The magnetization curve of the spin-½ Ising–Heisenberg two-leg ladder

Each cell n ∈ ℤ has spins aₙ and bₙ of length ½ (ħ = 1), and

H = H₀ − h Sᶻ_total, with H₀ = Σₙ [aₙ·aₙ₊₁ + bₙ·bₙ₊₁ + aᶻₙbᶻₙ].

Bound M, the ground state's Sᶻ per cell, for h ≥ 0.

Bounds on energies, M and h are rounded outwards (lower ones down, upper ones up). Widths come from the printed bounds.

Let e(h) be the ground-state energy per cell. At h = 0.8, the translates of

K = 0.5 a₁·a₂ + 0.5 a₂·a₃ + 0.5 b₁·b₂ + 0.5 b₂·b₃ + 0.2 aᶻ₁bᶻ₁ + 0.6 aᶻ₂bᶻ₂ + 0.2 aᶻ₃bᶻ₃ − 0.15 aᶻ₁ − 0.5 aᶻ₂ − 0.15 aᶻ₃ − 0.15 bᶻ₁ − 0.5 bᶻ₂ − 0.15 bᶻ₃

add up to H. The lowest sectors of K begin at −0.930 for total Sᶻ = −1 (15 states), −1.1315 for 0 (20), −1.116 for 1 (15) and −0.657 for 2 (6). So e(0.8) ≥ −1.132.

Below, L ≤ e comes in the same way from clusters of up to eleven spins, with optimized weights. These are separate certificates, which are not printed, and L(0.8) = −1.044 improves on the bound from K. A matrix-product state with ⟨H₀⟩ ≤ ε and magnetization m (both rounded safely) gives e ≤ U = ε − hm, rounded up. Reversing all spins shows that M ≥ 0 for h > 0. A ground state at h is a trial state at h′, so (h′ − h)M ≤ U(h) − L(h′), and the best h′ on each side gives the last column. A cluster certificate proves M = 1 for h > 2.501.

h | ε | m | U | L | proved M
0 | −0.9859 | 0 | −0.9859 | −1.008 | within ±0.066
0.2 | −0.9859 | 0 | −0.9859 | −1.009 | 0 to 0.097
0.4 | −0.9859 | 0 | −0.9859 | −1.015 | 0 to 0.15
0.6 | −0.9859 | 0 | −0.9859 | −1.025 | 0 to 0.23
0.8 | −0.9042 | 0.1262 | −1.0051 | −1.044 | 0 to 0.29
1 | −0.848 | 0.1887 | −1.0367 | −1.079 | 0.03 to 0.34
1.2 | −0.7796 | 0.2508 | −1.0805 | −1.123 | 0.09 to 0.40
1.4 | −0.6958 | 0.3153 | −1.1372 | −1.175 | 0.15 to 0.46
1.6 | −0.5914 | 0.3848 | −1.207 | −1.239 | 0.21 to 0.53
1.8 | −0.4589 | 0.4626 | −1.2915 | −1.319 | 0.29 to 0.62
2 | −0.2881 | 0.5524 | −1.3929 | −1.417 | 0.38 to 0.70
2.2 | −0.0549 | 0.6632 | −1.5139 | −1.538 | 0.48 to 0.79
2.4 | 0.3104 | 0.8215 | −1.6612 | −1.67001 | 0.61 to 0.95
2.6 | 0.75 | 1 | −1.85 | −1.85 | 1

The trial states stay at m ≈ 0 from h = 0 to 0.6, but with U − L up to 0.0391 there, M is held only loosely. The trial state at h = 0 has, averaged over n, ⟨aₙ·aₙ₊₁⟩ = −0.416, ⟨bₙ·bₙ₊₁⟩ = −0.416 and ⟨aᶻₙbᶻₙ⟩ = −0.154.

At h = 0.4, the rows 0 and 0.8 give (−1.008 + 0.9859)/0.4 ≤ M ≤ (−0.9859 + 1.044)/0.4. That interval depends on the cluster (a run of sites in the order a₁, b₁, a₂, …) as follows. The row a₁…b₃ beats the −1.132 of K on the same cluster, because K has simple weights in place of the optimal ones.

best of up to three clusters of each length, by the sum of both L | L(0) | L(0.8) | M(0.4) | width, as a part of saturation | time
a₁…b₂ | −1.531 | −1.531 | 0 to 1 | 100% | 0.04 s
a₁…a₃ | −1.286 | −1.33 | 0 to 0.87 | 87% | 0.07 s
a₁…b₃ | −1.064 | −1.124 | 0 to 0.35 | 35% | 0.09 s
a₁…a₄ | −1.061 | −1.101 | 0 to 0.29 | 29% | 0.2 s
a₁…b₄ | −1.057 | −1.07301 | 0 to 0.22 | 22% | 0.6 s
a₁…a₅ | −1.032 | −1.065 | 0 to 0.20 | 20% | 1 s
a₁…b₅ | −1.008 | −1.054 | 0 to 0.18 | 18% | 2 s
first table (up to 11 spins) | −1.008 | −1.044 | 0 to 0.15 | 15% | 4 s

The rounded table can't prove an exactly flat plateau, but it limits how wide one can be. A state of magnetization M has ⟨H₀⟩ ≥ L + hM for every row of the first table. To be a ground state it must lie at or below every trial energy, which is possible only between the fields listed here for chosen values of M.

M | ⟨H₀⟩ ≥ | lowest h | highest h
0 | −1.008 | 0 | (−0.9042 + 1.008)/0.1262 ≤ 0.83
1/2 | −0.417 | (−0.417 + 0.5914)/(0.5 − 0.3848) ≥ 1.51 | (−0.0549 + 0.417)/(0.6632 − 0.5) ≤ 2.22